Casimir bounds for Fe₄ as a sulfide-bridged chain

Sites 1, 2, 3 are Fe²⁺ (s = 2); site 4 is Fe³⁺ (s = 5/2). H = Σ J Sᵢ·Sⱼ over 3 bonds (model values, cm⁻¹):
J = 100 on 1–2, 2–3, 3–4
Bound E₀, the lowest of its 750 energies, by splitting H into solvable pieces.

Bounds are rounded outwards (lower ones down, upper ones up). Gaps, the slack and its shares come from the printed numbers.

If H is a sum of pieces, E₀ is at least the sum of their lowest eigenvalues. S(A) sums the spins on the sites A, so S(A)² = Σ s(s+1) + 2Σ Sᵢ·Sⱼ. Two such spins of sizes a and b, coupled to c (written a ⊗ b → c), have S(A)·S(B) = [c(c+1) − a(a+1) − b(b+1)]/2.

Minimizing each bond, E₀ ≥ −2×100×2×(2 + 1) − 100×2×(5/2 + 1) = −1900. That would need S₂·S(1,3) = −2×6 = −12, below its minimum −10.

A star is a site with some of its neighbours. A linear program shares the couplings among stars:
  100 S₃·S(2,4) ≥ −100×2×(9/2 + 1) = −1100
  100 S₁·S₂ ≥ −100×2×(2 + 1) = −600
So E₀ ≥ −1100 − 600 = −1700.

Any state's mean energy bounds E₀ from above. A collinear state with 2, 4 down satisfies every bond and gives −500 − 2×400 = −1300. In a coupled state Sᵢ acts as gᵢS(A) (projection theorem), with g = 1 at first. Joining A to B adds the energy K times the product S(A)·S(B), where K = Σ J gᵢgⱼ over the bonds between them:
  Align S(1,3) to 4: g = 1/2.
  Align S(2,4) to 9/2: g = 4/9 for s = 2 and 5/9 for s = 5/2.
  S(1,3) with S(2,4), 4 ⊗ 9/2 → 1/2: product (0.75 − 20 − 24.75)/2 = −22, K = 2×100×(4/9)×(1/2) + 100×(1/2)×(5/9) = 650/9, energy −14300/9.
So E₀ ≤ −14300/9, with S = 1/2.

method | certified E₀ | relative gap to −1618.4
3 bonds | ≥ −1900.0 | 17%
+ 2 stars | ≥ −1700.0 | 5.0%
+ mixtures of S(A)², S(B)², S(A)·S(B) (<0.1 s) | ≥ −1700.0 | 5.0%
SDP, ⟨O†O⟩ ≥ 0 for O linear in the spins (6 moments, <0.1 s) | ≥ −1924.6 | 19%
SDP, O quadratic (27 moments, <0.1 s) | ≥ −1620.9 | 0.15%
collinear | ≤ −1300.0 | 20%
coupled | ≤ −1588.8 | 1.8%
diagonalization (blocks ≤ 18, <0.1 s) | −1618.5 to −1618.4 | 0

Uncertified ⟨Sᵢ·Sⱼ⟩ in the ground state (coupled state in brackets): −5.37 (−4.89) on 1–2, −4.40 (−4.89) on 2–3, −6.41 (−6.11) on 3–4. The last split's slack, −1618.4 + 1700 = 81.6, divides among its pieces by how far their means in that state (from unrounded correlations) exceed their minima:
piece | mean | minimum | share
100 S₁·S₂ | −537 | −600 | 77%
100 S₃·S(2,4) | −1081.3 | −1100 | 23%

Diagonalization finds S = 1/2 for the ground state. It puts other total spins, led by 3/2, above −1554.9, so at least 63.5 cm⁻¹ higher.